Certified correlations of a spin-½ Heisenberg strip with four sites, two triangles and one pendant spin per cell

Each cell n ∈ ℤ has spins aₙ, bₙ, cₙ and dₙ of length ½ (ħ = 1), and

H = Σₙ [0.5 (aₙ·bₙ + bₙ·aₙ₊₁ + aₙ·cₙ + cₙ·aₙ₊₁) + bₙ·cₙ + cₙ·dₙ].

Bound the mean of O = dₙ·aₙ₊₁, averaged over n, in every ground state, and then other correlations.

Bounds, including those on probabilities, are rounded outwards (lower ones down, upper ones up). Widths and probabilities come from the printed bounds.

The spectrum of O runs from −0.75 to 0.25. A matrix-product state of bond dimension χ = 48 has energy at most U = −1.2648 per cell. A ground state of H is a trial state for H + tΣₙO, so if that operator's energy is at least L(t), then t⟨O⟩ ≥ L(t) − U.

For t = 0.25, that operator is the sum of the translates of

K = 0.5 a₁·b₁ + 0.5 b₁·a₂ + 0.5 a₁·c₁ + 0.5 c₁·a₂ + b₁·c₁ + c₁·d₁ + 0.25 d₁·a₂.

The sectors of K begin at −1.33802 for total spin ½, −0.900 for 3/2 and 1.0625 for 5/2. So ⟨O⟩ ≥ (−1.339 + 1.2648)/0.25 ≥ −0.297.

For t = −0.5, take

K = 0.5 a₁·b₁ + 0.5 b₁·a₂ + 0.5 a₁·c₁ + 0.5 c₁·a₂ + b₁·c₁ + c₁·d₁ − 0.5 d₁·a₂.

The sectors of K begin at −1.352 for total spin ½, −1.071 for 3/2 and 0.875 for 5/2. So ⟨O⟩ ≤ (−1.352 + 1.2648)/(−0.5) ≤ 0.175.

Averaged over translations, any state's density matrix on the consecutive sites a₁, b₁, c₁, d₁, a₂, b₂, c₂, d₂, a₃, b₃, c₃ (written a₁…c₃) has equal marginals on its first and last seven spins. Minimizing the energy over all such matrices, at round values of t picked with hindsight from the optimization below, gives:

t | L(t) | ⟨O⟩
−0.5 | −1.312 | ≤ 0.095
−0.2 | −1.2801 | ≤ 0.077
−0.1 | −1.2764 | ≤ 0.116
0.1 | −1.2861 | ≥ −0.213
0.2 | −1.3024 | ≥ −0.188
0.5 | −1.400 | ≥ −0.271

With t optimized for each side, and shown rounded, the interval closes as follows. Each row rests on separate certificates, which are not printed. Widths are fractions of the operator's spectral range.

best cluster tried of each length, by L(0) | L(0) | best t (lower, upper) | ⟨O⟩ | width | time
a₁…a₂ | −1.310 | 0.33, −0.59 | −0.282 to 0.173 | 46% | 0.4 s
a₁…b₂ | −1.310 | 0.336, −0.58 | −0.282 to 0.142 | 42% | 0.09 s
d₁…b₃ | −1.301 | 0.303, −0.51 | −0.267 to 0.137 | 40% | 0.1 s
a₁…d₂ | −1.298 | 0.299, −0.48 | −0.257 to 0.118 | 38% | 0.2 s
b₁…b₃ | −1.281 | 0.193, −0.264 | −0.201 to 0.084 | 29% | 0.3 s
d₁…a₄ | −1.279 | 0.181, −0.247 | −0.190 to 0.077 | 27% | 0.9 s
a₁…c₃ | −1.278 | 0.178, −0.2417 | −0.187 to 0.075 | 26% | 3 s

Without any U, a₁…c₃ allows −0.75 to 0.25; with U = −0.62499 (χ = 1), −0.75 to 0.25; with U = −1.186 (χ = 2), −0.428 to 0.209; with U = −1.2565 (χ = 4), −0.228 to 0.104; with U = −1.2627 (χ = 8), −0.198 to 0.084.

The same method bounds other means. The last two columns, from the density matrix that gives L(0) and from the trial state, are uncertified.

operator | spectral range | proved on a₁…c₃ | width | at L(0) | trial state
aₙ·bₙ | 1 | −0.603 to −0.218 | 39% | −0.427 | −0.403
bₙ·aₙ₊₁ | 1 | −0.603 to −0.218 | 39% | −0.427 | −0.405
aₙ·cₙ | 1 | −0.120 to 0.120 | 24% | 0.006 | 0.001
cₙ·aₙ₊₁ | 1 | −0.120 to 0.120 | 24% | 0.006 | 0.002
bₙ·cₙ | 1 | −0.278 to −0.045 | 23% | −0.159 | −0.175
cₙ·dₙ | 1 | −0.736 to −0.637 | 9.9% | −0.698 | −0.687
dₙ·aₙ₊₁ | 1 | −0.187 to 0.075 | 26% | −0.046 | −0.042
bₙ·dₙ | 1 | 0.049 to 0.199 | 15% | 0.134 | 0.141
dₙ·bₙ₊₁ | 1 | −0.123 to 0.063 | 19% | −0.022 | −0.012

These averages over n have consequences. The spins cₙ and dₙ are entangled for at least some n, as −0.637 < −0.25, the limit for separable states, and form a singlet with mean probability 88.7 to 98.6%. The signs of ⟨aₙ·cₙ⟩, ⟨cₙ·aₙ₊₁⟩, ⟨dₙ·aₙ₊₁⟩ and ⟨dₙ·bₙ₊₁⟩ stay open.